Closing an energy window from both sides: 6 electrons in 7 orbitals of thioformaldehyde with its C–S bond stretched to 3.30 Å

Thioformaldehyde (CH₂S, SMILES C=S), with its C–S bond stretched from 1.61 to 3.30 Å. It lies in the yz plane. Bond lengths in Å: C–H3, C–H4 1.08. We keep 6 electrons in 7 delocalized RHF/cc-pVDZ orbitals, named by their main parts, and freeze the other 18. Filled in the mean field: 1 = σ(C–H3) + σ(C–H4) + sp(C), 2 = σ(C–H3) − σ(C–H4), 3 = sp(C). Empty: 4 = pz(S), 5 = px(C), 6 = σ*(C–H3) + σ*(C–H4), 7 = σ*(C–H3) − σ*(C–H4).

H = Σ h_pq E_pq + ½ Σ (pq|rs)(E_pq E_rs − δ_qr E_ps), where E_pq = a_p†a_q + b_p†b_q, and a and b annihilate up and down electrons. Our bounds are for this finite model, defined by these rounded integrals, with h_pq = h_qp, (pq|rs) = (qp|rs) = (rs|pq) and all others zero. Repulsion integrals under 8 were replaced by their mean field. All energies are in millihartree.
h11 = −3289, h22 = −2945, h33 = −2665, h44 = −1071, h55 = −2805, h66 = −2170, h77 = −2205, h13 = 18, h14 = 39, h16 = −364, h27 = −350, h34 = 293, h36 = 138, h46 = 17
(11|11) = 572, (11|22) = 539, (11|33) = 471, (11|44) = 166, (11|55) = 533, (11|66) = 527, (11|77) = 525, (22|22) = 542, (22|33) = 441, (22|44) = 163, (22|55) = 483, (22|66) = 506, (22|77) = 527, (33|33) = 537, (33|44) = 212, (33|55) = 503, (33|66) = 413, (33|77) = 472, (44|44) = 462, (44|55) = 181, (44|66) = 154, (44|77) = 169, (55|55) = 609, (55|66) = 472, (55|77) = 500, (66|66) = 533, (66|77) = 501, (77|77) = 552
(12|12) = 152, (13|13) = 72, (15|15) = 84, (16|16) = 92, (17|17) = 52, (23|23) = 26, (25|25) = 21, (26|26) = 73, (27|27) = 113, (34|34) = 23, (35|35) = 40, (36|36) = 25, (37|37) = 49, (56|56) = 38, (57|57) = 18, (67|67) = 108
(11|13) = −37, (11|16) = 87, (11|27) = 58, (11|34) = −63, (11|36) = −31, (22|13) = −27, (22|16) = 40, (22|27) = 38, (22|34) = −57, (22|36) = −10, (22|46) = −8, (33|13) = 53, (33|14) = −20, (33|16) = 69, (33|27) = 98, (33|34) = −66, (33|36) = −36, (44|13) = 24, (44|16) = 8, (44|27) = 23, (44|34) = 42, (44|36) = −8, (44|46) = 14, (55|13) = 26, (55|14) = −18, (55|16) = 115, (55|27) = 112, (55|34) = −68, (55|36) = −35, (66|13) = −57, (66|16) = 59, (66|27) = 9, (66|34) = −53, (66|36) = −20, (77|14) = −11, (77|16) = 46, (77|27) = 62, (77|34) = −64, (77|36) = −10, (77|46) = −8
(12|23) = −19, (12|26) = −58, (12|37) = 65, (12|47) = −16, (12|67) = 110, (13|14) = −14, (13|27) = 49, (14|27) = −14, (15|35) = 31, (15|45) = −10, (15|56) = 50, (16|27) = 72, (16|34) = −14, (16|36) = −41, (17|23) = 27, (17|26) = 44, (17|67) = −26, (23|26) = 20, (23|67) = −27, (25|57) = 16, (26|37) = −32, (26|67) = −67, (27|34) = −18, (27|36) = −32, (35|45) = −9, (35|56) = 11, (37|47) = −12, (37|67) = 48, (47|67) = −12

We want a narrow window on the energy E of the lowest singlet. Is the lower bound or the trial state more at fault? The variational 2-RDM (two-electron reduced density matrix) lower bound, or bootstrap, is a semidefinite program. Its unknowns are the one- and two-body moments (expectation values), and it minimizes ⟨H⟩ under conditions that the true state meets. The moments that it finds, the minimizer, need not be those of any state. They can be taken real, and averaged over spin rotations and the changes of orbitals' signs that leave H unchanged. We start with the sum rules ⟨N⟩ = 6, ⟨E_pq N⟩ = 6⟨E_pq⟩ and ⟨S²⟩ = 0, and with ⟨O†O⟩ ≥ 0 for every O that removes two electrons (the P condition), adds two (Q) or moves one (G). At each step we try further conditions, going on to larger ones, up to a limit, if none gains much. We shortlist them by their results, and from that list keep the cheapest that gains at least half as much as the best. We then try some larger trial states, and take the smallest that would gain more than that condition did. As if full CI were out of reach, we allow at most 416 coefficients.

For orbital 1, say, α1 = a1†a1, β1 = b1†b1, α1′ = 1 − α1, n1 = E11, m1 = 2 − n1, S1 is its spin, and z1, s1 and d1 project on zero, single and double occupation. A configuration lists the number of electrons in each orbital. The upper bound comes from a cheap configuration-interaction (CI) trial state, here CI in the configurations 2220000, 2200200, 1120011, 2020002, 0220200, 0220020 and 2020020, at −10877.299. Its main configurations, with their weights rounded down, are 2220000 96.0%, 2200200 2.3%, 1120011 0.44%, 2020002 0.41%, 0220200 0.30%, 2020020 0.21%. We start from the minimizer's likeliest configuration, and add others, now and later, in order of their gains in perturbation theory. Numbers are computed in floating point unless they are called proved. Proved bounds are rounded outwards. Unproved energies and gains can be off by 1 in their last digit, as we round them so that they add up. Working uses the printed numbers, an expectation value given without working uses the unrounded moments, and a 0 may be a small number rounded.

Step 1. P, Q and G give −10902.642, which leaves a gap of 25.343. We show a few of the moments, rounded, in units of 10⁻⁴. We mostly pick ones that differ a lot from the trial state's, or that a test below depends on.
moment | meaning | trial state | minimizer
m3 | holes in sp(C) | 477 | 843
m2n6 | holes in orbital 2 times electrons in orbital 6 | 129 | 346
m2n7 | holes in orbital 2 times electrons in orbital 7 | 212 | 442
m3n7 | holes in sp(C) times electrons in orbital 7 | 0 | 436
n5n7 | electrons in px(C) times electrons in orbital 7 | 0 | 233
E75² | a pair from px(C) to orbital 7 | 0 | 274
E61E63 | electrons from orbital 1 to orbital 6 and from sp(C) to orbital 6 | 0 | 872
Against the trial state, the minimizer changes the terms of H that move no electrons by +29.21. Among the others, it saves most on moving two electrons from orbital 1 and sp(C) to orbital 6 (−7.15), then two electrons from orbital 2 and sp(C) to orbitals 6 and 7 (−7.05), then a pair from sp(C) to orbital 7 (−6.36).
With K = n4 + n5 + n6 + n7 electrons excited, ⟨K(K − 1)⟩/⟨K⟩ would be 1 for double excitations alone. It is 1.00 in the trial state and 2.20 in the minimizer, whose excitations come in larger bunches.

Erdahl's T1 condition is ⟨O†O + OO†⟩ ≥ 0 for any sum O of products of three annihilators. The three-body terms cancel. T2 is like T1, but for products of a creator followed by two annihilators. The negative eigenvalues of the whole T1 matrix, over spin orbitals, add up to −2239 in those units, with most weight on products of the orbitals 237 (8%), 156 (8%), 267 (6%) and 355 (5%). Those of T2 add up to −13492, led by 3†16 (3%), 6†37 (3%), 5†27 (3%) and 3†26 (2%).

To find the numbered tests, we scan thousands of simple inequalities at the minimizer, and pick a few that it breaks, favouring short ones with a large estimated gain.

(1) An odd number of electrons in orbitals 2, 6 and 7 leaves a net spin. With Y = m2 − n6 − n7 + 1 and T = S2 + S6 + S7, Y + 2Tz is odd, so its square is at least 1, and averaging over rotations gives 3Y² + 4T² ≥ 3.
⟨Y²⟩ = ⟨1 + 3 m2 − n6 − n7 + 2 z2 + 2 d6 + 2 d7 − 2 m2n6 − 2 m2n7 + 2 n6n7⟩ = 10000 + 3(268) − 262 − 262 + 2(105) + 2(105) + 2(103) − 2(346) − 2(442) + 2(277) = 9884
⟨T²⟩ = ⟨¾ s2 + ¾ s6 + ¾ s7 + 2 S2·S6 + 2 S2·S7 + 2 S6·S7⟩ = ¾(59) + ¾(52) + ¾(56) + 2(7) + 2(−26) + 2(−33) = 21.25
⟨3Y² + 4T² − 3⟩ = 3(9884) + 4(21.25) − 30000 = −263, which is impossible. The trial state gives 0.

(2) This tests the amplitude for moving a pair from px(C) to orbital 7 with the T2 operators u = b5†a2a7 and v = b7†a2a5, writing (u,v) for ⟨u†v + vu†⟩.
(u,u) = ⟨α2β5′α7 + α2′β5α7′⟩ = ⟨½ n7 + ¼ m2n5 − ¼ m2n7 − ¼ n5n7 + ⅓ S2·S5 + ⅓ S2·S7 + ⅓ S5·S7⟩ = ½(262) + ¼(173) − ¼(442) − ¼(233) + ⅓(−6) + ⅓(−26) + ⅓(−6) ≈ −7.2, which is already impossible
(v,v) = ⟨α2α5β7′ + α2′α5′β7⟩ = ⟨½ n5 − ¼ m2n5 + ¼ m2n7 − ¼ n5n7 + ⅓ S2·S5 + ⅓ S2·S7 + ⅓ S5·S7⟩ = ½(736) − ¼(173) + ¼(442) − ¼(233) + ⅓(−6) + ⅓(−26) + ⅓(−6) ≈ 364
(u,v) = ⟨−a7†b7†b5a5⟩ = ⟨−½ E75²⟩ = −½(274) = −137
For O = 3u + v, (O,O) = 9(−7.2) + 364 + 6(−137) ≈ −523, which is impossible. The trial state gives 385.

T2′ extends T2 by letting each of its two squares add its own single annihilators, on any of the same orbitals, to O. Three sets in braces give the orbitals for each of O's three factors. We can ask that a few orbitals have a positive reduced density matrix, with only the electron numbers and spins that the other orbitals can complete. Its higher moments are new unknowns, shared with any other condition on those orbitals.
A condition's cost is its number of Lagrange multipliers: one for an equation or inequality, and r(r + 1)/2 for each spin block with r rows, which makes 3724 for P, Q and G. Its least eigenvalue is that of its matrix at the current minimizer, in the moments' units, with a row for each distinct product of operators. Its gain is the rise in the bound when we add it and solve again. A density matrix has a row for each allowed state. Higher moments are chosen to make the least eigenvalue as large as possible, even where kept conditions share them.
To search for good orbitals for a type of condition, we estimate the gains of many choices, solve with up to three of the most promising, and list the best. Other candidates may just take the orbitals of a numbered test. In all we solve with 12 conditions, and list 8.
condition | cost | least eigenvalue | gain
(2) with any coefficients | 3 | −52 | 0.328
(1) for every choice of orbitals | 35 | – | 0.150
T2 on {5,7}†{2}{5,7} | 46 | −52 | 0.342
density matrix of {1,3,6} | 105 | −6.0 | 1.704
density matrix of {2,6,7} | 105 | −2.6 | 0.568
density matrices of {1,3,6}, {2,5,7} and {2,6,7} | 315 | −6.3 | 2.618
T2′ on {1,3,4,6}†{1}{3,6} | 336 | −44 | 0.945
T1 on {2,5}{1,2,6}{1,2,7} | 345 | −41 | 0.801
We keep the density matrix of {1,3,6}, and the gap falls to 23.639.

We can also lower the upper bound. The trial state has 8 coefficients, one for each spin-adapted configuration, and we try some with more.
trial state | coefficients | fall in energy
CI with no singly occupied orbital (DOCI) | 35 | −6.190
CISD (up to two electrons moved from 2220000) | 91 | 12.452
multireference CISD (up to two electrons moved from 2220000 or 2200200) | 148 | 13.471
CISDT (up to three electrons moved from 2220000) | 255 | 12.764
We move to CISD (up to two electrons moved from 2220000), at −10889.751, and the gap falls to 11.187.

Step 2.
moment | meaning | trial state | minimizer
m3 | holes in sp(C) | 448 | 822
n5 | electrons in px(C) | 466 | 718
m1m2 | holes in orbital 1 times holes in orbital 2 | 47 | 262
m2n7 | holes in orbital 2 times electrons in orbital 7 | 231 | 411
E61E72 | electrons from orbital 1 to orbital 6 and from orbital 2 to orbital 7 | −902 | −1170
⟨K(K − 1)⟩/⟨K⟩ is 2.14, against 0.99 in the trial state.

The negative eigenvalues of T1 add up to −1896, led by 267 (8%), 135 (6%), 277 (5%) and 156 (5%). Those of T2 add up to −11370, led by 3†27 (3%), 3†26 (3%), 1†27 (2%) and 5†27 (2%).

(3) This tests the amplitude for moving a pair from orbital 1 to orbital 2 with the T2 operators u = a1†a2a7, v = b1†a2b7 and w = b2†b1a7.
(u,u) = ⟨α1′α2α7 + α1α2′α7′⟩ = ⟨½ m2 − ¼ m1m2 + ¼ m1n7 − ¼ m2n7 − ⅓ S1·S2 − ⅓ S1·S7 + ⅓ S2·S7⟩ = 2
(v,v) = ⟨β1′α2β7 + β1α2′β7′⟩ = ⟨½ m2 − ¼ m1m2 + ¼ m1n7 − ¼ m2n7 + ⅓ S1·S2 − ⅓ S1·S7 − ⅓ S2·S7⟩ = 6
(w,w) = ⟨β1β2′α7 + β1′β2α7′⟩ = ⟨½ m1 − ¼ m1m2 − ¼ m1n7 + ¼ m2n7 − ⅓ S1·S2 − ⅓ S1·S7 + ⅓ S2·S7⟩ = 118
(u,v) = ⟨a1†b7†b1a7⟩ = ⟨−⅔ S1·S7⟩ = −14
(u,w) = ⟨a2†b2†b1a1⟩ = ⟨½ E21²⟩ = 52
(v,w) = 0
For O = 3u + v − w, (O,O) = 9(2) + 6 + 118 + 6(−14) − 6(52) − 2(0) = −254, which is impossible. The trial state gives 348.

(4) This tests the amplitude for moving a pair from orbital 1 to orbital 2 with the T2 operators u = E17a2, v = E21a7 and w = E27a1.
(u,u) = ⟨m2 − ½ m1m2 + ½ m1n7 − ½ m2n7 − 2 S1·S7⟩ = −20, which is already impossible
(v,v) = ⟨m1 − ½ m1m2 − ½ m1n7 + ½ m2n7 − 2 S1·S2⟩ = 299
(w,w) = ⟨m1 − ½ m1m2 − ½ m1n7 + ½ m2n7 − 2 S2·S7⟩ = 313
(u,v) = ⟨−½ E21²⟩ = −52
(u,w) = ⟨−½ E21²⟩ = −52
(v,w) = ⟨−½ m1 + ¼ m1m2 + ¼ m1n7 − ¼ m2n7 + S1·S2 − S1·S7 + S2·S7⟩ = −200
For O = 3u + v + w, (O,O) = 9(−20) + 299 + 313 + 6(−52) + 6(−52) + 2(−200) = −592, which is impossible. The trial state gives 483. Mixing in 592/1075 ≈ 55% of the trial state would repair it, so alone it can close at most that much of the gap.

Braces limit O to some orbitals.
We solve with 15 conditions, and list 8.
condition | cost | least eigenvalue | gain
(4) alone | 1 | – | 0.338
(3) with any coefficients | 6 | −24 | 0.267
T2 on {1,2}†{7}{1,2} | 46 | −30 | 0.361
density matrix of {2,6,7} | 105 | −2.4 | 0.602
T2′ on {1,2}†{7}{1,2} | 115 | −30 | 0.363
T1 on {2,3,6,7} | 220 | −42 | 0.654
density matrices of {1,3,6}, {2,5,7} and {2,6,7} | 315 | −4.9 | 0.914
T1 on {2,7}{1,2,5,6}{1,5,6,7} | 573 | −52 | 1.614
We keep the density matrices of {1,3,6}, {2,5,7} and {2,6,7}, and the gap falls to 10.273.

trial state | coefficients | fall in energy
the same CI with 1100211, 0200220 and 2000202 added | 95 | 0.673
multireference CISD (up to two electrons moved from 2220000 or 2200200) | 148 | 1.019
CI with at most two singly occupied orbitals | 245 | −13.725
multireference CISD (up to two electrons moved from 2220000, 2200200 or 1120011) | 301 | 1.467
We move to multireference CISD (up to two electrons moved from 2220000 or 2200200), at −10890.770, and the gap falls to 9.254.

Step 3.
moment | meaning | trial state | minimizer
d7 | orbital 7 doubly occupied | 53 | 92
n4 | electrons in pz(S) | 29 | 136
m2m3 | holes in orbital 2 times holes in sp(C) | 40 | 283
n6n7 | electrons in orbital 6 times electrons in orbital 7 | 68 | 200
E51² | a pair from orbital 1 to px(C) | −1134 | −1465
Against the trial state, the minimizer changes the terms of H that move no electrons by +13.40. Among the others, it saves most on moving a pair from orbital 1 to px(C) (−2.78), then a pair from sp(C) to orbital 7 (−2.69), then two electrons from orbitals 1 and 2 to orbitals 6 and 7 (−2.56).
⟨K(K − 1)⟩/⟨K⟩ is 1.94, against 1.04 in the trial state.

The negative eigenvalues of T1 add up to −1665, led by 157 (9%), 126 (8%), 156 (6%) and 236 (6%). Those of T2 add up to −9021, led by 5†16 (2%), 3†26 (2%), 3†27 (2%) and 7†16 (2%).

(5) The spin of orbital 1 can couple to orbital 7 only while that holds one electron, and S1·S7 is −¾ in a singlet and ¼ in a triplet. So S1·S7 ≤ ¼ s7.
⟨¼ s7 − S1·S7⟩ = ¼(69) − 23 = −5.75, which is impossible. The trial state gives 11.9.

(6) This tests the amplitude for moving a pair from orbital 6 to orbital 7 with the T2 operators u = E71a6, v = E61a7 and w = E67a1.
(u,u) = ⟨n6 − ½ m1n6 + ½ m1n7 − ½ n6n7 − 2 S1·S7⟩ = 13
(v,v) = ⟨n7 + ½ m1n6 − ½ m1n7 − ½ n6n7 − 2 S1·S6⟩ = 241
(w,w) = ⟨n7 + ½ m1n6 − ½ m1n7 − ½ n6n7 − 2 S6·S7⟩ = 296
(u,v) = ⟨−½ E76²⟩ = −54
(u,w) = ⟨−½ E76²⟩ = −54
(v,w) = ⟨−½ n7 − ¼ m1n6 + ¼ m1n7 + ¼ n6n7 + S1·S6 − S1·S7 + S6·S7⟩ = −176
For O = 2u + v + w, (O,O) = 4(13) + 241 + 296 + 4(−54) + 4(−54) + 2(−176) = −195, which is impossible. The trial state gives 212.

We solve with 14 conditions, and list 8.
condition | cost | least eigenvalue | gain
density matrix of {1,7} | 15 | −3.1 | 0.020
(5) for every choice of orbitals | 42 | – | 0.034
density matrix of {1,5,6} | 105 | −4.2 | 0.442
density matrices of {1,5,6} and {1,6,7} | 210 | −4.2 | 0.723
T1 on {1,2,3,6} | 220 | −30 | 0.432
T1 on {5}{1,2}{1,2,3,4,6,7} | 255 | −34 | 0.845
T2 on {1,6,7} | 423 | −25 | 0.277
T1 on {2,7}{1,2,5,6}{1,5,6,7} | 573 | −29 | 1.029
We keep the density matrices of {1,5,6} and {1,6,7}, and the gap falls to 8.531.

trial state | coefficients | fall in energy
the same CI with 0020022, 0110211 and 1010022 added | 152 | 0.290
the same CI with 0020022, 0110211, 1010022, 0020202, 1010202, 2102001, 2000022 and 0020220 added | 157 | 0.491
multireference CISD (up to two electrons moved from 2220000, 2200200 or 1120011) | 301 | 0.448
The condition gained more, so the trial state stays.

Step 4.
moment | meaning | trial state | minimizer
m3 | holes in sp(C) | 580 | 748
m1m2 | holes in orbital 1 times holes in orbital 2 | 49 | 233
m2n5 | holes in orbital 2 times electrons in px(C) | 14 | 197
m2n6 | holes in orbital 2 times electrons in orbital 6 | 152 | 303
E73² | a pair from sp(C) to orbital 7 | −600 | −1082
⟨K(K − 1)⟩/⟨K⟩ is 1.80, against 1.04 in the trial state.

The negative eigenvalues of T1 add up to −1539, led by 157 (11%), 236 (8%), 126 (6%) and 237 (4%). Those of T2 add up to −7770, led by 1†26 (2%), 2†15 (2%), 3†26 (2%) and 1†27 (2%).

(7) This tests the amplitude for moving two electrons from orbitals 2 and 6 to orbitals 1 and 7 with the T2′ operators u = E12a6, v = E67a6 and w = m2a7.
(u,u) = ⟨m2 − ½ m1m2 + ½ m1n6 − ½ m2n6 − 2 S1·S2⟩ = 265 − ½(233) + ½(277) − ½(303) − 2(−18) = 171.5
(v,v) = ⟨n6 − d6 − 2 S6·S7⟩ = 242 − 93 − 2(−34) = 217
(w,w) = ⟨m2 + 2 z2⟩ = 265 + 2(102) = 469
(u,v) = ⟨E12E76⟩ = −187
(u,w) = ⟨½ E12E76⟩ = ½(−187) = −93.5
(v,w) = ⟨−½ m2n6⟩ = −½(303) = −151.5
For O = 2u + 2v + w, (O,O) = 4(171.5) + 4(217) + 469 + 8(−187) + 4(−93.5) + 4(−151.5) = −453, which is impossible. The trial state gives 206.

We solve with 14 conditions, and list 7.
condition | cost | least eigenvalue | gain
T1 on {1,2}{6,7}{2,3,5} | 308 | −31 | 1.140
T2′ on {1,2,6}†{2,7}{6,7} | 480 | −23 | 0.537
T1 on {2,7}{1,2,5,6}{1,5,6,7} | 573 | −30 | 1.073
T2′ on {4,6,7} | 606 | −15 | 0.146
T1 on {1,2,3,6,7} | 875 | −35 | 1.562
density matrix of {1,2,6,7} | 902 | −0.97 | 2.087
T2′ on {1,3,4,6}†{1,6}{2,7} | 1126 | −39 | 1.517
We keep T1 on {1,2}{6,7}{2,3,5}, and the gap falls to 7.391.

trial state | coefficients | fall in energy
the same CI with 0020022, 0110211 and 1010022 added | 152 | 0.290
the same CI with 0020022, 0110211, 1010022, 0020202, 1010202, 2102001, 2000022 and 0020220 added | 157 | 0.491
multireference CISD (up to two electrons moved from 2220000, 2200200 or 1120011) | 301 | 0.448
The condition gained more, so the trial state stays.

Step 5.
moment | meaning | trial state | minimizer
z2 | orbital 2 empty | 62 | 113
m1m2 | holes in orbital 1 times holes in orbital 2 | 49 | 219
m2m3 | holes in orbital 2 times holes in sp(C) | 40 | 308
m2n5 | holes in orbital 2 times electrons in px(C) | 14 | 241
E73² | a pair from sp(C) to orbital 7 | −600 | −1024
Against the trial state, the minimizer changes the terms of H that move no electrons by +11.58. Among the others, it saves most on moving a pair from sp(C) to orbital 7 (−2.08), then a pair from orbital 2 to orbital 6 (−2.04), then two electrons from orbital 1 and sp(C) to orbital 6 (−1.67).
⟨K(K − 1)⟩/⟨K⟩ is 1.94, against 1.04 in the trial state.

The negative eigenvalues of T1 add up to −1093, led by 135 (8%), 335 (7%), 355 (5%) and 126 (5%). Those of T2 add up to −6892, led by 5†14 (2%), 3†26 (2%), 6†35 (2%) and 3†27 (2%).

(8) This tests the amplitude for moving two electrons from orbitals 2 and 6 to orbitals 1 and 7 with the T2 operators u = b2†a2a7, v = b1†a2a6 and w = b1†a1a7.
(u,u) = ⟨α2β2′α7 + α2′β2α7′⟩ = ⟨½ m2 − z2 + ⅔ S2·S7⟩ = ½(282) − 113 + ⅔(−23) ≈ 12.7
(v,v) = ⟨β1′α2α6 + β1α2′α6′⟩ = ⟨½ m2 − ¼ m1m2 + ¼ m1n6 − ¼ m2n6 + ⅓ S1·S2 + ⅓ S1·S6 + ⅓ S2·S6⟩ = ½(282) − ¼(219) + ¼(271) − ¼(301) + ⅓(−15) + ⅓(−10) + ⅓(10) ≈ 74
(w,w) = ⟨α1β1′α7 + α1′β1α7′⟩ = ⟨½ m1 − z1 + ⅔ S1·S7⟩ = ½(255) − 84 + ⅔(7) ≈ 48
(u,v) = ⟨−a7†b1†b2a6⟩ = ⟨−⅓ E12E76 − ⅙ E72E16⟩ = −⅓(−171) − ⅙(120) = 37
(u,w) = ⟨−a1†b2†b1a2⟩ = ⟨⅔ S1·S2⟩ = ⅔(−15) = −10
(v,w) = ⟨a1†a7†a6a2⟩ = ⟨⅙ E12E76 − ⅙ E72E16⟩ = ⅙(−171) − ⅙(120) = −48.5
For O = 3u − 2v − w, (O,O) = 9(12.7) + 4(74) + 48 − 12(37) − 6(−10) + 4(−48.5) ≈ −120, which is impossible. The trial state gives 111.

We solve with 10 conditions, and list 5.
condition | cost | least eigenvalue | gain
T2′ on {1,2} | 81 | 13 | 0.000
density matrices of {1,3,4}, {1,3,5}, {3,6,7} and {4,6,7} | 420 | −1.9 | 0.427
T1 on {1,2,3,6,7} | 875 | −22 | 0.951
density matrix of {1,2,6,7} | 902 | −0.85 | 1.404
T1 on {2,7}{1,2,3,6}{1,3,4,6,7} | 1264 | −31 | 1.578
We keep T1 on {1,2,3,6,7}, and the gap falls to 6.440.

trial state | coefficients | fall in energy
the same CI with 0020022, 0110211 and 1010022 added | 152 | 0.290
the same CI with 0020022, 0110211, 1010022, 0020202, 1010202, 2102001, 2000022 and 0020220 added | 157 | 0.491
multireference CISD (up to two electrons moved from 2220000, 2200200 or 1120011) | 301 | 0.448
The condition gained more, so the trial state stays.

Step 6.
moment | meaning | trial state | minimizer
n4 | electrons in pz(S) | 29 | 124
m2m3 | holes in orbital 2 times holes in sp(C) | 40 | 304
m2n5 | holes in orbital 2 times electrons in px(C) | 14 | 257
E41E72 | electrons from orbital 1 to pz(S) and from orbital 2 to orbital 7 | 332 | 885
E71E62 | electrons from orbital 1 to orbital 7 and from orbital 2 to orbital 6 | −375 | −499
⟨K(K − 1)⟩/⟨K⟩ is 1.93, against 1.04 in the trial state.

The negative eigenvalues of T1 add up to −830, led by 355 (7%), 124 (7%), 335 (6%) and 134 (6%). Those of T2 add up to −5806, led by 5†14 (4%), 4†35 (2%), 3†14 (2%) and 7†27 (2%).

We solve with 10 conditions, and list 5.
condition | cost | least eigenvalue | gain
T2′ on {1,3,5} | 606 | −35 | 0.098
T1 on {1,3,4,5,6} | 875 | −32 | 0.529
density matrix of {1,3,5,6} | 902 | −1.2 | 1.101
T1 on {2,7}{1,2,3,6}{1,3,4,6,7} | 1264 | −27 | 0.694
density matrices of {1,3,4,5} and {1,3,5,6} | 1804 | −1.6 | 1.541
We keep the density matrix of {1,3,5,6}, and the gap falls to 5.339.

trial state | coefficients | fall in energy
the same CI with 0020022, 0110211 and 1010022 added | 152 | 0.290
the same CI with 0020022, 0110211, 1010022, 0020202, 1010202, 2102001, 2000022 and 0020220 added | 157 | 0.491
multireference CISD (up to two electrons moved from 2220000, 2200200 or 1120011) | 301 | 0.448
The condition gained more, so the trial state stays.

We stop here, at our limit of six steps.

These six additions cost 2715. Leaving out each addition in turn would lose 0.000, 0.419, 0.095, 0.605, 0.984 and 1.101. So the density matrix of {1,3,6} could now be dropped. For comparison, with the last trial state, P, Q and G would leave 4.356 with all of T1 at a cost of 6958, or 0.832 with all of T2′ at a cost of 74781.

For the conditions that we kept, the Lagrange multipliers write H as a constant plus terms with nonnegative expectation values (a sum-of-squares certificate, too long to print). Rounding them and the trial state, checking in exact arithmetic and rounding the result outwards proves −10896.109 ≤ E ≤ −10890.770.
Evaluating the certificate in the trial state shows where the remaining gap is, rounded so as to add up: 0.917 in P, 0.192 in Q, 2.020 in G, 0.045 in the density matrix of {1,3,6}, 0.436 in the density matrices of {1,3,6}, {2,5,7} and {2,6,7}, 0.139 in the density matrices of {1,5,6} and {1,6,7}, 0.384 in T1 on {1,2}{6,7}{2,3,5}, 0.806 in T1 on {1,2,3,6,7} and 0.400 in the density matrix of {1,3,5,6}. Full CI, which is affordable here, gives −10891.488, so 0.718 of the gap is the trial state's own error.